Is there a bond in the 13oπ state of LiH³⁺?

An electron in ℝ³ has H = −½Δ − 3/r_A − 1/r_B in atomic units, with A and B fixed R apart. In ξ = (r_A+r_B)/R and η = (r_B−r_A)/R, the level that becomes 13o in the united atom, 13oπ, has axial angular momentum m = 1, one node in ξ and 10 nodes in η. With its energy E(R), does W = E + 3/R have a well, or dip under its limit at infinite R?

Bounds are rounded outwards (lower ones down, upper ones up), with the well's depth rounded down and distances after "good to" up. The percentage comes from the printed numbers.

The levels 3pπ, 4dπ, … differ only in η nodes and never cross. At large R the first 10 go to A's n = 3 to 11 and B's n = 3, so 13oπ ends at −1/32 on B (in a tie B's state is lower, as it feels the larger neighbour), with n = 4 and parabolic numbers n₁ = 1, n₂ = 1. There W ≈ −1/32 + 360/R³ (uncertified), which repels at long range through the n = 4 state's quadrupole.

With E = −2p²/R², 2r_Ar_B(H−E) is the sum of X = −∂(ξ²−1)∂ + 1/(ξ²−1) + p²(ξ²−1) − 4Rξ on ξ > 1 and Y = −∂(1−η²)∂ + 1/(1−η²) + p²(1−η²) − 2Rη on |η| < 1. X's second eigenvalue α and Y's eleventh β grow with p and cancel at the level, so 13oπ lies above a trial energy exactly when α + β > 0 there. On Laguerre and Legendre series, X and Y are diagonal plus a sum of squares. Dropping the squares beyond a cut gives exact floors under α and β, and zeroing the coefficients beyond it gives ceilings.
An uncertified scan of the curve suggests three distances, and their energies the trial value W = −0.0242, where p² = 1.5R + 0.0121R²:
R = 95, p² ≈ 251.70: α ≥ −298.89 and β ≥ 299.09, so α + β ≥ 0.2.
R = 100, p² ≈ 271.00: α ≤ −314.82 and β ≤ 314.72, so α + β ≤ −0.1.
R = 105, p² ≈ 290.90: α ≥ −330.74 and β ≥ 330.82, so α + β ≥ 0.08.
So W is under −0.0242 at 100 but above it at 95 and 105, and has a minimum between. Shorter cuts at N Laguerre and L Legendre terms show how many that takes:
N | L | W(95) ≥ | W(100) ≤ | W(105) ≥ | well? | time
4 | 18 | −0.037572 | −0.022634 | −0.044747 | undecided | 8 ms
4 | 20 | −0.030111 | −0.023522 | −0.031416 | undecided | 8 ms
4 | 23 | −0.024683 | −0.024113 | −0.025043 | undecided | 9 ms
5 | 26 | −0.024167 | −0.024218 | −0.024217 | yes | 10 ms
5 | 29 | −0.024163 | −0.024220 | −0.024190 | yes | 10 ms
6 | 29 | −0.024157 | −0.024220 | −0.024185 | yes | 10 ms

Closer triples narrow it. W(100) is at least 8.5×10⁻⁷ under W(99) and 3.1×10⁻⁶ under W(101). W(99.6) is at least 1.6×10⁻⁷ under W(99.4) and 1.3×10⁻⁸ under W(99.8). So a minimum lies within 0.2 of 99.6, where W ≤ −0.024221.

Here are more enclosures along 13oπ. The kinetic energy T, and W's slope, which the virial theorem gives as −(W+T)/R from unrounded values, are uncertified.
R | E | W + 1/32 | T | slope
60 | [−0.0615, −0.0614] | [0.0197, 0.0199] | 0.0648 | −0.00089
80 | [−0.05965, −0.05964] | [0.00910, 0.00911] | 0.0433 | −0.00026
100 | [−0.054221, −0.054220] | [0.007029, 0.007030] | 0.0241 | 1.3×10⁻⁶
109 | [−0.051686, −0.051685] | [0.007086, 0.007088] | 0.0242 | −2.9×10⁻⁷
120 | [−0.049426, −0.049425] | [0.006824, 0.006825] | 0.0297 | −4.4×10⁻⁵
160 | [−0.04534, −0.04533] | [0.00466, 0.00467] | 0.0347 | −5.1×10⁻⁵
250 | [−0.04190, −0.04189] | [0.00135, 0.00136] | 0.0364 | −2.6×10⁻⁵

To cover the gaps between these points, note that the product RE falls as R grows, with slope −T. So a floor under E at R keeps W ≥ −0.02427 inwards as far as (RE + 3)/(−0.02427):
E(109) ≥ −0.05169 gives RW ≥ −2.63421, good to 108.54.
E(108.54) ≥ −0.05181 gives RW ≥ −2.6234574, good to 108.1.
E(108.1) ≥ −0.05192 gives RW ≥ −2.612552, good to 107.65.
E(107.65) ≥ −0.05204 gives RW ≥ −2.602106, good to 107.22.
E(107.22) ≥ −0.05215 gives RW ≥ −2.591523, good to 106.78.
E(106.78) ≥ −0.052266 gives RW ≥ −2.58096348, good to 106.35.
E(106.35) ≥ −0.052382 gives RW ≥ −2.5708257, good to 105.93.
E(105.93) ≥ −0.052498 gives RW ≥ −2.56111314, good to 105.53.
E(105.53) ≥ −0.052608 gives RW ≥ −2.55172224, good to 105.14.
E(105.14) ≥ −0.052717 gives RW ≥ −2.54266538, good to 104.77.
In all, 64 steps reach 0, the shortest 0.19 long at R = 99.7. W ≥ −0.02423 takes 172 steps (2.0 s). W ≥ −0.0242225 takes 447 steps (5.3 s).

So the least W for R ≤ 109 is in [−0.0242225, −0.024221], a gap of 2.6% of the depth 5.83×10⁻⁵ that comes next. Leaving the well outwards costs at least 5.83×10⁻⁵ hartree, as W(109) ≥ −0.0241627. Its bottom is at least 0.0070 above −1/32, so this well is only metastable.